Bosons with density-assisted hopping on the body-centred cubic lattice at filling 1

Each site of the infinite body-centred cubic lattice holds any number of bosons, n = b†b. A site has 8 neighbours.
H = −Σ_⟨ij⟩ K_ij + Σ u_i, with K_ij = b_i†b_j + 0.05b_i†(n_i + n_j)b_j + h.c. and u = (5/2)n(n − 1).
Bound e, the lowest energy per site at mean density ⟨n⟩ = 1.

Bounds are rounded outwards (lower ones down, upper ones up), and the tail's coefficients down. Gaps come from the printed numbers.

Anderson's bound writes H as a sum of overlapping cluster Hamiltonians h, each at least its lowest level. A chemical potential handles the density: replacing u by v = u + 5n shifts e by 5. Each h conserves N = Σ n, so small N can be diagonalized (levels at or near the minimum are rounded down, to certified floors). For the tail of large N, h is bounded by a sum of one-site floors, since K_ij ≤ κ_i + κ_j with κ = 0.95n + 0.1n².
A bond has h = −K₁₂ + (1/8)(v₁ + v₂). On |1, 1⟩, |2, 0⟩ (symmetrized) it is [5/4, −2.1; −2.1, 15/8]. For N = 0…4 the lowest levels are 0, −0.375, −0.5607, −0.545, −0.325. For whole n the floor is 0.2125n² − 0.6375n ≥ 0.3n − 1.025 on each end, so h ≥ 0.3N − 2.05, which is at least −0.55 from N = 5 on. So e ≥ −5 + 4 × (−0.5607) ≥ −7.243.

For the star of bonds around a site, let h be 0.53u + 2.57n at the centre, plus the mean of 0.47u + 2.84n − 4K over its 8 neighbours. For N = 0…12 the lowest levels are 0, −0.334, −0.605, −0.826, −1.003, −1.141, −1.242, −1.308, −1.3414, −1.342, −1.311, −1.248, −1.154, and none is below −1.030 from there to N = 23. For whole n the floor is 0.925n² − 2.555n ≥ 0.22n − 1.85 on the centre and 0.096875n² − 0.26688n ≥ 0.22n − 0.58877 on each of 8 tips, so h ≥ 0.22N − 6.56016, which is at least −1.2802 from N = 24 on. The stars add up to H with u replaced by u + 5.41n, so e ≥ −5.41 − 1.342 ≥ −6.752.

Trial states bound e from above. The best Gutzwiller product of one-site states that was found has probabilities P(0), P(1), … ≈ 0.306, 0.443, 0.203, 0.043, 0.005, <0.001, … with |⟨b⟩| = 0.99. From its unrounded amplitudes, on-site energy 1.8319 and hopping −8.4567 give e ≤ −6.624. Products of clusters of 2 sites, holding 1/8 of the bonds, give −6.626. Those of 4 sites, holding 1/4 of the bonds, give −6.628.

In the table, a cluster's bonds first have equal weights within a class, each with its share of its ends. Then each u, n and bond gets its own weight. The chemical potential is optimized for every entry. Sectors up to the listed N are certified one by one, on symmetric states, which hold the lowest level by Perron–Frobenius. Gaps from the reweighted bounds to −6.628 are relative to T = 8.45, the size of the hopping energy in the cluster product.
clusters | sites | N ≤ | states in the largest sector | e ≥ (equal) | e ≥ (reweighted) | gap | seconds
bonds | 2 | 24 | 13 | −7.243 | −7.243 | 7.3% | 0.07
4-rings | 4, 4 | 10 | 47 | −6.927 | −6.927 | 3.5% | 0.1
stars | 9 | 27 | 8859 | −6.753 | −6.752 | 1.5% | 5

For the stars, leaving the weights of n or of u unoptimized gives −6.752 or −6.753. With all weights free, also making equivalent sites agree on every P(n) up to n = 4 adds nothing visible. At the reweighted optimum (−6.752) the 9-site cluster has N = 9, and P(n) ≈ 0.290, 0.464, 0.206, 0.037, 0.003, <0.001, … on a site of degree 8, against 0.305, 0.444, 0.203, 0.043, 0.005, <0.001, … in the cluster product. Thus −6.752 ≤ e ≤ −6.628.

With the hopping scaled by s, using reweighted 4-rings:
s | e ≥ | Gutzwiller e ≤ | its largest |⟨b⟩|
1/4 | −0.933 | −0.664 | 0.87
1/2 | −2.811 | −2.503 | 0.96
3/4 | −4.844 | −4.530 | 0.98
5/4 | −9.033 | −8.752 | 0.99
As e is concave in s, the true hopping energy at s = 1 is at least (−9.033 + 6.628)/0.25 = −9.62 and at most (−6.628 + 2.811)/0.5 = −7.634.